Rydberg blockade on a king's graph with vacancies (37 atoms), at detuning Δ = 0.5

37 atoms sit on a square grid of spacing 1 (dots are empty):
  1  2  3  4  5  6  .
  .  7  8  9 10 11 12
  . 13 14 15 16 17 18
 19  . 20 21 22 23  .
 24  . 25  . 26  . 27
 28 29 30  . 31 32 33
  .  . 34 35  . 36 37
A radius of 1.6 blockades 92 pairs. No such pair may be doubly excited. In units of half the Rabi frequency, H = −Σ σˣᵢ − Δk on the allowed configurations, where k counts excited atoms and Δ = 0.5. Bound the lowest energy E₀.

Bounds, including those on Hψ/ψ, ⟨k⟩ and the cliques' levels, are rounded outwards (lower ones down, upper ones up). Widths come from the printed bounds.

Keeping the blockade only inside the cliques {1,2,7}, {3,4,8,9}, {5,6,10,11}, {12,18}, {13,19}, {14,15,20,21}, {16,17,22,23}, {24,28,29}, {25}, {26,31}, {27}, {30,34,35}, {32,33,36,37} enlarges the space, which can only lower the energy. Each clique is then a superatom whose drive grows as √size, with lowest level −(0.5 + √(0.25 + 4×4))/2 > −2.266, −(0.5 + √(0.25 + 4×3))/2 = −2, −(0.5 + √(0.25 + 4×2))/2 > −1.687 and −(0.5 + √(0.25 + 4×1))/2 > −1.281, so E₀ ≥ −5×2.266 − 3×2 − 3×1.687 − 2×1.281 = −24.953. Keeping it inside the larger parts {1…18} and {19…37}, with 788 and 2784 states, certified diagonalization gives E₀ ≥ −9.732 − 11.729 = −21.461.

Off-diagonal elements are ≤ 0, so E₀ ≥ min Hψ/ψ for any ψ > 0 (Barta). The N(k) configurations with k excitations leave at most F(k) atoms free to be excited. Take ψ = 0.67ᵏ. Then Hψ/ψ (last column) is lowest for an excited set that leaves the most free:
k | N | F | −k/0.67 − 0.5k − 0.67F ≥
0 | 1 | 37 | −24.79
1 | 37 | 34 | −24.78
2 | 574 | 32 | −25.43
3 | 4910 | 29 | −25.41
4 | 25,604 | 26 | −25.4
5 | 85,018 | 23 | −25.38
6 | 182,680 | 21 | −26.03
7 | 253,858 | 18 | −26.01
8 | 225,465 | 15 | −26
9 | 125,684 | 11 | −25.31
10 | 42,995 | 9 | −25.96
11 | 8645 | 6 | −25.94
12 | 897 | 3 | −25.93
13 | 32 | 0 | −25.91
So this ψ gives E₀ ≥ −26.03. From above, ψ = 0.65ᵏ weights the rows by N×0.4225ᵏ ≈ 1, 15.6, 102, 370, 816, 1145, 1039, 610, 229, 53.9, 7.79, 0.662, 0.0290, 0.000437. The unrounded weights give ⟨k⟩ ≥ 5.290, so E₀ ≤ −(0.5 + 2/0.65)⟨k⟩ ≤ −18.92.

Now let ψ be any function of k. Barta gives E₀ ≥ −25.81 if every ratio r(k) = ψ(k+1)/ψ(k) has F(k)r(k) ≤ 25.81 − 0.5k − k/r(k−1). Rounding each down:
  r(0) = 25.81/37 → 0.6975
  r(1) = (25.81 − 0.5 − 1/0.6975)/34 → 0.7022
  r(2) = (25.81 − 1 − 2/0.7022)/32 → 0.6863
  r(3) = (25.81 − 1.5 − 3/0.6863)/29 → 0.6875
  r(4) = (25.81 − 2 − 4/0.6875)/26 → 0.6919
  r(5) = (25.81 − 2.5 − 5/0.6919)/23 → 0.6992
  r(6) = (25.81 − 3 − 6/0.6992)/21 → 0.6775
  r(7) = (25.81 − 3.5 − 7/0.6775)/18 → 0.6654
  r(8) = (25.81 − 4 − 8/0.6654)/15 → 0.6524
  r(9) = (25.81 − 4.5 − 9/0.6524)/11 → 0.6831
  r(10) = (25.81 − 5 − 10/0.6831)/9 → 0.6856
  r(11) = (25.81 − 5.5 − 11/0.6856)/6 → 0.7109
  r(12) = (25.81 − 6 − 12/0.7109)/3 → 0.9766
and finally 25.81 − 6.5 − 13/0.9766 ≈ 6.0 ≥ 0. This is a tridiagonal eigenproblem with squared off-diagonals (k+1)F(k) = 37, 68, 96, 116, 130, 138, 147, 144, 135, 110, 99, 72, 39. Rayleigh's upper bound replaces F(k) by its mean (k+1)N(k+1)/N(k), giving 37, 62.1, 77.0, 83.4, 83.0, 77.4, 68.1, 56.8, 45.2, 34.2, 24.3, 14.9, 6.03.

Barta's and Rayleigh's bounds, each optimized separately, with parameters counted after symmetry and widths relative to the 12.47 that driving provably gains below −6.5:
  ψ(k), from the two tridiagonal eigenvalues (13 parameters): [−25.81, −18.97], 55%
The larger parts do better from below, and narrow that to [−21.461, −18.97], 20%.

Elsewhere ψ(k) gives [−8.07, −7.24] at Δ = −4, [−22.30, −16.62] at Δ = 0, [−38.79, −30.04] at Δ = 2 and [−261.94, −260.30] at Δ = 20. For large Δ the ends approach −13Δ − 39/Δ and −13Δ − 6.03/Δ.